H₅⁴⁺ as a bow tie, lowest π state: a lower bound from the local energy, built term by term

An electron moves around these fixed nuclei, with positions (x, y, z) in bohr:
  1: charge 1 at (0, 0, 0)
  2: charge 1 at (3.48, 1.6, 0)
  3: charge 1 at (3.48, −1.6, 0)
  4: charge 1 at (−3.48, 1.6, 0)
  5: charge 1 at (−3.48, −1.6, 0)
E is the lowest level that is odd in z. In atomic units, without the constant repulsion between the nuclei, H = −∇²/2 + V, where V is the sum over the nuclei of −(charge)/(distance from the nucleus). The lowest such state is χ = z times a positive function, as it has no nodes beyond those that its symmetry forces. Since ∇²χ = 0, ∇²(χf) = χΔf, where Δf = ∇²f + 2∇χ·∇f/χ.
A variational calculation with many Gaussians gives E ≈ −1.0033 (computed). The task is to prove a lower bound without a basis set.

Terms that are alike share a coefficient, and are written as sums:
  Σ is over all the nuclei
  Σ_A is over nucleus 1
  Σ_B is over nuclei 2, 3, 4 and 5
  Σ_K is over the pairs (2, 3) and (4, 5), 3.2 apart
  Σ_L is over the pairs (1, 2), (1, 3), (1, 4) and (1, 5), 3.8 apart
Inside a sum, a is the electron's distance from the first nucleus and b from the second. So |∇a| = 1 and Δa = 4/a, and c = ∇a·∇b is the cosine of the angle between the directions to the two nuclei. Also r² = x² + y² + z².

The local energy of φ = χ exp(−S) is
  W = Hφ/φ = V + ΔS/2 − |∇S|²/2.
For any state ψ of this symmetry, integration by parts gives ⟨ψ|H − W|ψ⟩ = ∫|∇ψ − ψ∇φ/φ|²/2 ≥ 0, so E ≥ inf W (Barta's inequality). Here S must be finite inside the region. It may have cusps, but no kink across a surface, which would add a delta function to W. W is concave in the coefficients of S, so optimizing them is a convex problem with one constraint for each configuration, and only a few constraints are active. Adding a multiple of f to S changes W at the rate Δf/2 − ∇S·∇f. It can raise the best bound by at most its coefficient times the sum of these rates, weighted by the active constraints' Lagrange multipliers. Limits are for ε → 0⁺. Where W diverges, the constraint is that its leading coefficient is not negative, and the rates are those of that coefficient. The rates use the printed coefficients. Multipliers and optimized values are only computed. The multipliers add up to 1, apart from those where W diverges, and negligible ones are left out. “Proved” means that W ≥ the bound was verified for all configurations by interval arithmetic on boxes, with 1/r as a coordinate far away, and with each pole bounded through its coefficient. Proved bounds are rounded down, and the gaps and their percentages come from the bounds and E as printed.

Start with S = α Σ_A(a) + β Σ_B(a), a product of orbitals on all the nuclei. W's poles at the nuclei must not be negative, so α ≥ 1/2 and β ≥ 1/2. But far away all the ∇a are parallel, so |∇S|² tends to at least 25/4, and the best bound is only −25/8. S needs each cusp only near its own nucleus.

Each new term comes from a scan of simple ones, with additive constants sized from the variational calculation. Every candidate in turn is added, with all the coefficients roughly optimized, and one is picked by how close its bound comes to the computed E, with a penalty for a long formula. The other candidates shown are sampled afterwards, favouring those that gain, but leaving out any that beat it or nearly tie. Pairs of the candidates shown are tried too, though some may be skipped. A pair is kept only if it looks clearly better than those tried that include the term picked and have no tiny coefficient. The search also tries dropping a term that it added earlier, or changing any additive constant in it. These tries are reported only when they are adopted.

Round 1. About 130 candidates are tried for a term γf, including these:
  f = Σ_L(ln(20 + (a − b)²)), Δf = Σ_L(8(a − b)/(a(20 + (a − b)²)) − 8(a − b)/(b(20 + (a − b)²)) + 4(1 − c)/(20 + (a − b)²) + 8(a − b)²(c − 1)/(20 + (a − b)²)²).
  f = Σ_K(1/(a² + b²)), Δf = Σ_K(−20/(a² + b²)² + 8a²/(a² + b²)³ + 8b²/(a² + b²)³ + 16abc/(a² + b²)³).
  f = Σ_L(a/(3 + b)), Δf = Σ_L(4/(a(3 + b)) − 4a/(b(3 + b)²) − 2c/(3 + b)² + 2a/(3 + b)³).
  f = Σ_L(ln(a + b)), Δf = Σ_L(4/(a(a + b)) + 4/(b(a + b)) − 2(1 + c)/(a + b)²).
  f = Σ_L(1/(a + b)), Δf = Σ_L(−4/(a(a + b)²) − 4/(b(a + b)²) + 4(1 + c)/(a + b)³).
  f = Σ_A(ln(20 + a²)), Δf = Σ_A(10/(20 + a²) − 4a²/(20 + a²)²).
  f = ln(2 Σ_A(exp(−0.4a)) + Σ_B(exp(−0.4a))).
With all the coefficients optimized again:
  f | best γ | bound
  Σ_L(ln(20 + (a − b)²)) | −0.84 | −1.060
  Σ_K(1/(a² + b²)) | no gain (meaning under about 1% of what is left to gain)
  Σ_L(a/(3 + b)) | −1.6 | −1.227
  Σ_L(ln(a + b)) | 1.7 | −1.196
  Σ_L(1/(a + b)) | −5.9 | −1.260
  Σ_A(ln(20 + a²)) | no gain
  ln(2 Σ_A(exp(−0.4a)) + Σ_B(exp(−0.4a))) | −2.1 | −1.018
Keep ln(2 Σ_A(exp(−0.4a)) + Σ_B(exp(−0.4a))), so that S = α Σ_A(a) + β Σ_B(a) + γ ln(2 Σ_A(exp(−0.4a)) + Σ_B(exp(−0.4a))).
With γ = −2.05, β = 0.1 and α = −0.03, E ≥ −1.0187 is proved, which leaves a gap of 0.015 to the computed E.
At the optimum, the active constraints are:
  (1) (0, 0, 2.15), 2.2 from nucleus 1: multiplier 0.78
  (2) (5, 1.7, 0), 1.5 from nucleus 2: multiplier 0.15
  (3) (2.6, 0, 2), 2.7 from nuclei 2 and 3: multiplier 0.07

Round 2. About 120 candidates are tried for a term δf, including these:
  f = Σ_K(1/(a + b)), Δf = Σ_K(−4/(a(a + b)²) − 4/(b(a + b)²) + 4(1 + c)/(a + b)³).
  f = z²/(5 + r²), Δf = 6/(5 + r²) − 18z²/(5 + r²)² + 8r²z²/(5 + r²)³.
  f = Σ_B(1/(5 + a²)), Δf = Σ_B(8a²/(5 + a²)³ − 10/(5 + a²)²).
  f = ln(Σ(exp(−a))), for which, with m for the sum, ∇m = Σ((−exp(−a))∇a), Δm = Σ((1 − 4/a) exp(−a)) and Δf = Δm/m − |∇m|²/m².
  f = ln(Σ(1/(5 + a))), for which, with m for the sum, ∇m = Σ((−1/(5 + a)²)∇a), Δm = Σ(2/(5 + a)³ − 4/(a(5 + a)²)) and Δf = Δm/m − |∇m|²/m².
With all the coefficients optimized again:
  f | rates at (1), (2), (3) | weighted sum | best δ | bound
  Σ_K(1/(a + b)) | 0.0069, 0.025, −0.00072 | 0.0091 | 0.30 | −1.0163
  z²/(5 + r²) | −0.23, 0.091, −0.021 | −0.17 | −0.029 | −1.0148
  Σ_B(1/(5 + a²)) | 0.011, 0.0047, 0.00059 | 0.0093 | 0.84 | −1.0116
  ln(Σ(exp(−a))) | 0.0283, −0.156, 0.0317 | 0.00089 | no gain
  ln(Σ(1/(5 + a))) | 0.00087, 0.031, −0.0012 | 0.0052 | 1.8 | −1.0122
Keep Σ_B(1/(5 + a²)), so that S = α Σ_A(a) + β Σ_B(a) + γ ln(2 Σ_A(exp(−0.4a)) + Σ_B(exp(−0.4a))) + δ Σ_B(1/(5 + a²)).
With δ = 0.84, γ = −2.23, β = 0.124 and α = −0.106, E ≥ −1.0118 is proved, which leaves a gap of 0.0085.
At the optimum, the active constraints are:
  (1) (0, 0, 2.26), 2.3 from nucleus 1: multiplier 0.67
  (2) (2.1, 0, 0), 2.1 from nuclei 1, 2 and 3: multiplier 0.14
  (3) (4.8, 2.2, 0), 1.4 from nucleus 2: multiplier 0.1
  (4) (6.9, 1.7, 0), 3.4 from nucleus 2: multiplier 0.09

Round 3. About 110 candidates are tried for a term ηf, including these:
  f = Σ_K(1/(a + b)).
  f = Σ_L(ln(a + b)).
  f = Σ_L((a − b)²/(a + b)²), Δf = Σ_L(8(a − b)/(a(a + b)²) − 8(a − b)/(b(a + b)²) + 4(1 − c)/(a + b)² − 8(a − b)²/(a(a + b)³) − 8(a − b)²/(b(a + b)³) + 12(1 + c)(a − b)²/(a + b)⁴).
  f = Σ_K(ln(2 + (a − b)²)), Δf = Σ_K(8(a − b)/(a(2 + (a − b)²)) − 8(a − b)/(b(2 + (a − b)²)) + 4(1 − c)/(2 + (a − b)²) + 8(a − b)²(c − 1)/(2 + (a − b)²)²).
  f = z²/√(2 + r²), Δf = −9z²/((2 + r²)√(2 + r²)) + 3r²z²/((2 + r²)²√(2 + r²)) + 6/√(2 + r²).
  f = Σ_K(ln(5 + (a − b)²)), Δf = Σ_K(8(a − b)/(a(5 + (a − b)²)) − 8(a − b)/(b(5 + (a − b)²)) + 4(1 − c)/(5 + (a − b)²) + 8(a − b)²(c − 1)/(5 + (a − b)²)²).
With all the coefficients optimized again:
  f | rates at (1), (2), (3), (4) | weighted sum | best η | bound
  Σ_K(1/(a + b)) | 0.0081, −0.10, 0.031, 0.029 | −0.0029 | −0.19 | −1.0113
  Σ_L(ln(a + b)) | −0.070, 0.97, −0.50, −0.52 | −0.0079 | no gain
  Σ_L((a − b)²/(a + b)²) | 0.15, 0.22, −0.0055, 0.048 | 0.14 | 0.0041 | −1.0111
  Σ_K(ln(2 + (a − b)²)) | 0.52, 1.3, −0.49, −0.029 | 0.48 | 0.0065 | −1.0094
  z²/√(2 + r²) | −0.68, 1.2, 0.55, 0.41 | −0.20 | −0.0051 | −1.0109
  Σ_K(ln(5 + (a − b)²)) | 0.21, 0.52, −0.32, 0.017 | 0.18 | 0.017 | −1.0090
Keep Σ_K(ln(5 + (a − b)²)), so that S = α Σ_A(a) + β Σ_B(a) + γ ln(2 Σ_A(exp(−0.4a)) + Σ_B(exp(−0.4a))) + δ Σ_B(1/(5 + a²)) + η Σ_K(ln(5 + (a − b)²)).
With η = 0.017, δ = 0.92, γ = −2.28, β = 0.122 and α = −0.1157, E ≥ −1.0091 is proved, which leaves a gap of 0.0058.
At the optimum, the active constraints are:
  (1) (0, 1.06, 1.69), 2.0 from nucleus 1: multiplier 0.5
  (2) (0, 0.5, 3.4), 3.4 from nucleus 1: multiplier 0.26
  (3) (4.7, 2.3, 0), 1.4 from nucleus 2: multiplier 0.12
  (4) (1.9, 0.6, 0), 1.9 from nucleus 2: multiplier 0.11
  (5) (6.9, 2.7, 0), 3.6 from nucleus 2: multiplier 0.01

Round 4. About 110 candidates are tried for a term ζf, including these:
  f = x²y²/(5 + r²)³, Δf = 2x²/(5 + r²)³ + 2y²/(5 + r²)³ − 78x²y²/(5 + r²)⁴ + 48r²x²y²/(5 + r²)⁵.
  f = ln(Σ(exp(−a))).
  f = x²/(20 + r²)², Δf = 2/(20 + r²)² − 36x²/(20 + r²)³ + 24r²x²/(20 + r²)⁴.
  f = Σ_B(1/(20 + a²)), Δf = Σ_B(8a²/(20 + a²)³ − 10/(20 + a²)²).
  f = Σ_B(ln(1 + a)), Δf = Σ_B(4/(a(1 + a)) − 1/(1 + a)²).
  f = ln(Σ(1/(5 + a)²)), for which, with m for the sum, ∇m = Σ((−2/(5 + a)³)∇a), Δm = Σ(6/(5 + a)⁴ − 8/(a(5 + a)³)) and Δf = Δm/m − |∇m|²/m².
With all the coefficients optimized again:
  f | rates at (1), (2), (3), (4), (5) | weighted sum | best ζ | bound
  x²y²/(5 + r²)³ | 0.0016, 0.000053, −0.00077, −0.0010, 0.000097 | 0.00061 | no gain
  ln(Σ(exp(−a))) | −0.059, 0.44, −0.22, −0.49, 0.67 | 0.011 | 0.028 | −1.0087
  x²/(20 + r²)² | 0.0017, 0.00099, −0.00086, −0.0033, 0.00051 | 0.00065 | 2.2 | −1.0081
  Σ_B(1/(20 + a²)) | −0.00080, 0.0069, 0.0036, −0.015, 0.011 | 0.00029 | no gain
  Σ_B(ln(1 + a)) | 0.032, −0.21, −0.24, 0.58, −0.46 | −0.0082 | −0.077 | −1.0088
  ln(Σ(1/(5 + a)²)) | −0.0115, 0.0773, 0.0462, −0.163, 0.152 | 0.0035 | 0.53 | −1.0071
Keep ln(Σ(1/(5 + a)²)), so that S = α Σ_A(a) + β Σ_B(a) + γ ln(2 Σ_A(exp(−0.4a)) + Σ_B(exp(−0.4a))) + δ Σ_B(1/(5 + a²)) + η Σ_K(ln(5 + (a − b)²)) + ζ ln(Σ(1/(5 + a)²)).
With ζ = 0.5, η = 0.017, δ = 0.46, γ = −2.44, β = 0.118 and α = −0.093, E ≥ −1.0074 is proved, which leaves a gap of 0.0041.
At the optimum, the active constraints are:
  (1) (0, 1.06, 2.58), 2.8 from nucleus 1: multiplier 0.73
  (2) (2, 0.7, 0.8), 1.9 from nucleus 2: multiplier 0.19
  (3) (4.6, 2.1, 0), 1.2 from nucleus 2: multiplier 0.08
  (4) (ε, 0, 0), on nucleus 1: εW → 2α − 0.559γ − 0.35ζ − 1 (to three digits), multiplier 0.035

Round 5. About 100 candidates are tried for a term κf, including these:
  f = z²/(20 + r²)², Δf = 6/(20 + r²)² − 36z²/(20 + r²)³ + 24r²z²/(20 + r²)⁴.
  f = Σ_L(b/(1 + a)), Δf = Σ_L(4/(b(1 + a)) − 4b/(a(1 + a)²) − 2c/(1 + a)² + 2b/(1 + a)³).
  f = ln(2 + r²), Δf = 10/(2 + r²) − 4r²/(2 + r²)².
  f = Σ_K(ln(a² + b²)), Δf = Σ_K(20/(a² + b²) − 4a²/(a² + b²)² − 4b²/(a² + b²)² − 8abc/(a² + b²)²).
  f = x²y²/(20 + r²)², Δf = 2x²/(20 + r²)² + 2y²/(20 + r²)² − 52x²y²/(20 + r²)³ + 24r²x²y²/(20 + r²)⁴.
  f = Σ_L(ln(20 + (a − b)²)).
With all the coefficients optimized again:
  f | rates at (1), (2), (3), (4) | weighted sum | best κ | bound
  z²/(20 + r²)² | −0.0031, 0.0034, 0.0014, 0 | −0.0015 | −0.60 | −1.00651
  Σ_L(b/(1 + a)) | 0.30, 0.15, 0.20, −31 | −0.82 | −0.0020 | −1.00604
  ln(2 + r²) | −0.15, 0.27, −0.29, 0 | −0.081 | −0.020 | −1.00598
  Σ_K(ln(a² + b²)) | −0.143, 0.622, −0.314, 0 | −0.011 | −0.013 | −1.00703
  x²y²/(20 + r²)² | 0.0015, 0.0022, −0.028, 0 | −0.00073 | no gain
  Σ_L(ln(20 + (a − b)²)) | 0.14, 0.063, −0.33, −1.8 | 0.025 | 0.042 | −1.00643
Keep ln(2 + r²), so that S = α Σ_A(a) + β Σ_B(a) + γ ln(2 Σ_A(exp(−0.4a)) + Σ_B(exp(−0.4a))) + δ Σ_B(1/(5 + a²)) + η Σ_K(ln(5 + (a − b)²)) + ζ ln(Σ(1/(5 + a)²)) + κ ln(2 + r²).
With κ = −0.02, ζ = 0.8, η = 0.017, δ = 0.15, γ = −2.55, β = 0.1144 and α = −0.07, E ≥ −1.0061 is proved, which leaves a gap of 0.0028.

In all, S = −0.07 Σ_A(a) + 0.1144 Σ_B(a) − 2.55 ln(2 Σ_A(exp(−0.4a)) + Σ_B(exp(−0.4a))) + 0.15 Σ_B(1/(5 + a²)) + 0.017 Σ_K(ln(5 + (a − b)²)) + 0.8 ln(Σ(1/(5 + a)²)) − 0.02 ln(2 + r²)
gives E ≥ −1.0061. The gap is 0.28% of the binding energy, −E.